Stretching zero-point energy of dibromo(methyl)silane

Consider the 7 bonds of dibromo(methyl)silane (SMILES C[SiH](Br)Br), leaving out all other motion: 1 and 2 are Si–Br (2.244 Å, a = 1.42 Å⁻¹); 3 is C–Si (1.868 Å, a = 1.52 Å⁻¹); 4 is Si–H (1.483 Å, a = 1.49 Å⁻¹); 5 and 6 are C–H (1.102 Å, a = 1.92 Å⁻¹); 7 is C–H (1.101 Å, a = 1.92 Å⁻¹). With Δrᵢ a bond's extension and aᵢ its Morse parameter, let xᵢ = aᵢΔrᵢ ∈ ℝ, pᵢ = −i∂/∂xᵢ and yᵢ = 1 − exp(−xᵢ). Wilson's kinetic matrix and B3LYP/def2-SVP force constants, rounded and without couplings under 0.4%, give symmetric matrices g and f. In cm⁻¹, H = p·gp + y·fy, with

p·gp = 1.65(p₁² + p₂²) + 4.64p₃² + 38.5p₄² + 66.8(p₅² + p₆² + p₇²) − 0.83p₁p₂ − 0.88(p₁p₃ + p₂p₃) − 0.75(p₁p₄ + p₂p₄) − 1.1p₃p₄ − 2.8(p₃p₅ + p₃p₆) − 2.9p₃p₇ − 3.3(p₅p₆ + p₅p₇ + p₆p₇),
y·fy = 28400(y₁² + y₂²) + 32300y₃² + 33300y₄² + 36300(y₅² + y₆²) + 36600y₇² + 3300y₁y₂ + 1600(y₁y₃ + y₂y₃) + 630(y₁y₄ + y₂y₄) + 490y₃y₄ + 400(y₃y₅ + y₃y₆) + 320y₃y₇.

Bound its lowest eigenvalue E. All claims are about this model, not about experiment.

Bounds, including any figure marked "at least", are rounded outwards (lower ones down, upper ones up); within lower bounds, ε and d·η/2 are rounded up, and the bonds' energies down. The percentages below come from the printed numbers.

Uncoupled, each bond would be a Morse oscillator with energy √(gᵢᵢfᵢᵢ) − gᵢᵢ/4, in all 2·216.059 + 385.973 + 1122.651 + 2·1540.490 + 1546.911 = 6568.633. Since |2gᵢⱼpᵢpⱼ| ≤ ε(gᵢᵢpᵢ² + gⱼⱼpⱼ²) for ε = |gᵢⱼ|/√(gᵢᵢgⱼⱼ), and likewise for f, paying for the cross terms leaves the shares (0.54, 0.54, 0.395, 0.862, 0.87, 0.87, 0.867) of the gᵢᵢ and (0.903, 0.903, 0.921, 0.97, 0.994, 0.994, 0.995) of the fᵢᵢ. So E ≥ 2·150.93 + 233.04 + 1027.06 + 2·1433.55 + 1437.79 = 5866.85, and with one quantum in bond 1 the next level is at least 6167.4.

Completing a square with any vector field F(x) gives p·gp ≥ div F − F·g⁻¹F. Take F = N(y − η) for a matrix N with diagonal d, so that div F = Σdᵢ(1 − yᵢ), and put η = f⁻¹d/2. What remains is a quadratic form, and

E ≥ tr N − d·η/2 whenever f − Nᵀg⁻¹N ⪰ 0.

For N = diag(151.5, 151.5, 239.4, 1090.5, 1478.1, 1478.1, 1482.6) that matrix has the pivots 12800, 12100, 17600, 1600, 2930, 2210, 6.65, and E ≥ 6071.7 − 54.69. The choice N = √(gf) makes the matrix vanish. Its trace is half the sum of the harmonic frequencies 367.9, 470.1, 769.6, 2264.3, 3041.4, 3152.6, 3161.6, which before their rounding is at least 6613.739. It has d = (211.55, 211.55, 382.02, 1132.08, 1556.71, 1556.71, 1563.12) and η = (0.00320, 0.00320, 0.00526, 0.0169, 0.0214, 0.0214, 0.0213), whose unrounded values give d·η/2 ≤ 61.253.

From above, take the product of exp(−bᵢ(1 − mᵢ)xᵢ + bᵢyᵢ), with b = (131.2, 131.2, 83.43, 29.41, 23.31, 23.31, 23.41) and means ⟨y⟩ = m = (0.00328, 0.00328, 0.00533, 0.0169, 0.0214, 0.0214, 0.0213). Its energy is 3253.90 (kinetic) + 3253.88 (variances) + 61.23 (m·fm). Ritz's method multiplies it by polynomials in y. Each distance below is to the best opposite bound, 6552.486 or 6552.522, relative to the anharmonic correction 61.253.

method | bound | distance | time
N diagonal | ≥ 6017.01 | 874% | 30 ms
N on bonds that meet (31 entries) | ≥ 6551.56 | 1.6% | 40 ms
N full (49 entries) | ≥ 6552.486 | 0.059% | 30 ms
degree 0 (1 function) | ≤ 6569.0 | 27% | 50 ms
degree 2 (36 functions) | ≤ 6553.09 | 0.99% | 50 ms
degree 4 (330 functions) | ≤ 6552.541 | 0.090% | 70 ms
degree 6 (1716 functions) | ≤ 6552.523 | 0.060% | 100 ms
degree 8 (6435 functions) | ≤ 6552.522 | 0.059% | 300 ms

Temple's inequality cannot start, since 6167.4 is 385 below the trial energy. So 6552.486 ≤ E ≤ 6552.522 for dibromo(methyl)silane, and the uncoupled value is too high by at least 16.

Forcing some entries of N to zero, and maximizing its trace again, shows what the 5 kinds of pair with the largest |NᵢⱼNⱼᵢ| are worth; the loss is the fall in the lower bound. Couplings are relative to the geometric mean of the diagonal, and the correlation of the y's is the Ritz state's.

pairs | bonds | in g | in f | correlation | loss
(1,2) | Si–Br, Si–Br | −0.252 | 0.058 | −0.164 | 46
(3,7) | C–Si, C–H | −0.082 | 0.005 | −0.036 | 57
(3,5) (3,6) | C–Si, C–H | −0.080 | 0.006 | −0.035 | 78
(1,3) (2,3) | Si–Br, C–Si | −0.159 | 0.026 | −0.093 | 63
(5,7) (6,7) | C–H, C–H | −0.025 | 0 | −0.012 | 54

For other masses, recalculate the full N, and the Ritz value at degree 8 with b and m adapted to the new g. A deuteron on bond 4 makes g₄₄ = 19.95 and 6239.082 ≤ E ≤ 6239.120. A deuteron on bond 5 makes g₅₅ = 35.99 and 6144.842 ≤ E ≤ 6144.882. A deuteron on bond 7 makes g₇₇ = 35.99 and 6143.086 ≤ E ≤ 6143.126. In this model deuterium therefore prefers bond 7 (C–H), by at least 1.7 cm⁻¹.

Gaps and ratios use the printed bounds unless stated. Intermediate decimals and uncertified values are each rounded from full precision. The final lower bound is that of the full N, kept to eight decimals.